Stretching zero-point energy of chloroform

Consider the 4 bonds of chloroform (SMILES ClC(Cl)Cl), leaving out all other motion: 1, 2 and 3 are C–Cl (1.783 Å, a = 1.76 Å⁻¹); 4 is C–H (1.093 Å, a = 1.98 Å⁻¹). With Δrᵢ a bond's extension and aᵢ its Morse parameter, let xᵢ = aᵢΔrᵢ ∈ ℝ, pᵢ = −i∂/∂xᵢ and yᵢ = 1 − exp(−xᵢ). Wilson's kinetic matrix and B3LYP/def2-SVP force constants, rounded and without couplings under 0.4%, give symmetric matrices g and f. In cm⁻¹, H = p·gp + y·fy, with

p·gp = 5.84(p₁² + p₂² + p₃²) + 71.1p₄² − 3.2(p₁p₂ + p₁p₃ + p₂p₃) − 2.9(p₁p₄ + p₂p₄ + p₃p₄),
y·fy = 25100(y₁² + y₂² + y₃²) + 35500y₄² + 7600(y₁y₂ + y₁y₃ + y₂y₃) + 880(y₁y₄ + y₂y₄ + y₃y₄).

Bound its lowest eigenvalue E. All claims are about this model, not about experiment.

Bounds, including any figure marked "at least", are rounded outwards (lower ones down, upper ones up); within lower bounds, ε and d·η/2 are rounded up, and the bonds' energies down, while the full N is shrunk slightly. The percentages below come from the printed numbers.

Uncoupled, each bond would be a Morse oscillator with energy √(gᵢᵢfᵢᵢ) − gᵢᵢ/4, in all 3·381.403 + 1570.951 = 2715.160. Since |2gᵢⱼpᵢpⱼ| ≤ ε(gᵢᵢpᵢ² + gⱼⱼpⱼ²) for ε = |gᵢⱼ|/√(gᵢᵢgⱼⱼ), and likewise for f, paying for the cross terms leaves the shares (0.38, 0.38, 0.38, 0.784) of the gᵢᵢ and (0.681, 0.681, 0.681, 0.955) of the fᵢᵢ. So E ≥ 3·194.2 + 1360.76 = 1943.36, and with one quantum in bond 1 the next level is at least 2328.45.

Completing a square with any vector field F(x) gives p·gp ≥ div F − F·g⁻¹F. Take F = N(y − η) for a matrix N with diagonal d, so that div F = Σdᵢ(1 − yᵢ), and put η = f⁻¹d/2. What remains is a quadratic form, and

E ≥ tr N − d·η/2 whenever f − Nᵀg⁻¹N ⪰ 0.

For N = diag(260.4, 260.4, 260.4, 1484.1) that matrix has the pivots 10200, 9760, 9160, 5.43, and E ≥ 2265.3 − 16.86. The choice N = √(gf) makes the matrix vanish. Its trace is half the sum of the harmonic frequencies 577.6, 796.2, 796.2, 3176.9, which before their rounding is at least 2673.42. It has d = (361.84, 361.84, 361.84, 1587.91) and η = (0.00523, 0.00523, 0.00523, 0.0222), whose unrounded values give d·η/2 ≤ 20.45. A rounded version that passes the test exactly is N = [361.82, −36.24, −36.24, −26.8; −36.24, 361.82, −36.24, −26.8; −36.24, −36.24, 361.82, −26.8; −8.59, −8.59, −8.59, 1587.82], which gives 2652.83.

From above, take the product of exp(−bᵢ(1 − mᵢ)xᵢ + bᵢyᵢ), with b = (65.56, 65.56, 65.56, 22.34) and means ⟨y⟩ = m = (0.00556, 0.00556, 0.00556, 0.0222). Its energy is 1347.67 (kinetic) + 1347.99 (variances) + 20.85 (m·fm). Ritz's method multiplies it by polynomials in y. Each distance below is to the best opposite bound, 2652.97 or 2653.19, relative to the anharmonic correction 20.45.

method | bound | distance | time
N diagonal | ≥ 2248.44 | 1980% | 20 ms
N full (16 entries) | ≥ 2652.97 | 1.1% | 10 ms
degree 0 (1 function) | ≤ 2716.6 | 311% | 30 ms
degree 2 (15 functions) | ≤ 2659.2 | 30% | 30 ms
degree 4 (70 functions) | ≤ 2653.84 | 4.3% | 40 ms
degree 6 (210 functions) | ≤ 2653.27 | 1.5% | 60 ms
degree 8 (495 functions) | ≤ 2653.20 | 1.1% | 50 ms
degree 12 (1820 functions) | ≤ 2653.19 | 1.1% | 100 ms

Temple's inequality cannot start, since 2328.45 is 325 below the trial energy. So 2652.97 ≤ E ≤ 2653.19 for chloroform, and the uncoupled value is too high by at least 61.

Forcing some entries of N to zero, and maximizing its trace again, shows what the 2 kinds of pair with the largest |NᵢⱼNⱼᵢ| are worth; the loss is the fall in the lower bound. Couplings are relative to the geometric mean of the diagonal, and the correlation of the y's is the Ritz state's.

pairs | bonds | in g | in f | correlation | loss
(1,2) (1,3) (2,3) | C–Cl, C–Cl | −0.274 | 0.151 | −0.211 | 210
(1,4) (2,4) (3,4) | C–Cl, C–H | −0.071 | 0.015 | −0.033 | 110

For other masses, recalculate the full N, and the Ritz value at degree 12 with b and m adapted to the new g. A deuteron on bond 4 makes g₄₄ = 38.34 and 2235.49 ≤ E ≤ 2235.72.

Gaps and ratios use the printed bounds unless stated. Intermediate decimals and uncertified values are each rounded from full precision. The final lower bound is that of the full N, kept to eight decimals. The rounded N that is printed proves less.